A Delsarte–Yudin test of the cross-polytope in 15 dimensions as a ground state of 1/(r² + 1) on S¹⁴

N = 30 classical particles lie on the unit sphere in ℝ¹⁵, and r is the chord between two. The energy E sums 1/(r² + 1) over all 435 pairs, and E₀ is its minimum. The candidate is the vectors in ℝ¹⁵ with 1 entry ±1 and any others 0, normalized.

Bounds are rounded outwards (lower ones down, upper ones up).

A vector that shares j nonzero positions with a given one, i of them with the opposite sign, can be chosen in C(1, j) C(j, i) C(14, 1 − j) 2^(1 − j) ways, and the inner product is j − 2i.

With t = x·y = 1 − r²/2, a pair has f(t) = 1/(3 − 2t). The zonal polynomials of S¹⁴ are P₁ = t, P₂ = (15t² − 1)/14, P₃ = (17t³ − 3t)/14, P₄ = (323t⁴ − 102t² + 3)/224, … Decimals are calculated from unrounded values, and then rounded.
t | partners n | f | P₂ | P₃ | P₄
−1 | 1 | 1/5 | 1 | −1 | 1
0 | 28 | 1/3 | −1/14 | 0 | 3/224
So E/N = ½ Σ n f = 143/30. The candidate's structure factors S_k = 1 + Σ n P_k are S₁ = 0, S₂ = 0, S₃ = 0, S₄ = 19/8, so it's a 3-design. Any configuration's S_k are sums of squares, and for h = Σ c_k P_k,
2E/N = 30c₀ − h(1) + Σ n (f − h) + Σ_(k≥1) c_k S_k.
A bound needs h ≤ f and c₁, c₂, … ≥ 0.

Equality needs h to touch f at each of the candidate's values of t, tangentially except at −1. That takes degree 2, which the design's strength covers. The divided differences of f at −1, 0, 0 are
order 0: 1/5, 1/3, 1/3
order 1: 2/15, 2/9
order 2: 4/45
Newton's products expand as
t + 1 = 1 + P₁
(t + 1)t = 1/15 + P₁ + (14/15) P₂
So h = 229/675 + (2/9) P₁ + (56/675) P₂. The slack f − h = (4/45)(t + 1)t²/(3/2 − t) is nonnegative on [−1, 1).

Hence E₀/N ≥ (30c₀ − h(1))/2 = (30 × 229/675 − 29/45)/2. Both slack sums vanish exactly on the candidate, so it is a ground state, and 4.766666 ≤ E₀/N ≤ 4.766667. Newton's products have no negative coefficient on P₁, P₂, …, so the proof works for every f with nonnegative derivatives: the candidate is universally optimal in Cohn and Kumar's sense.

Lower degrees give 4.724 (degree 1, contacts at −0.034).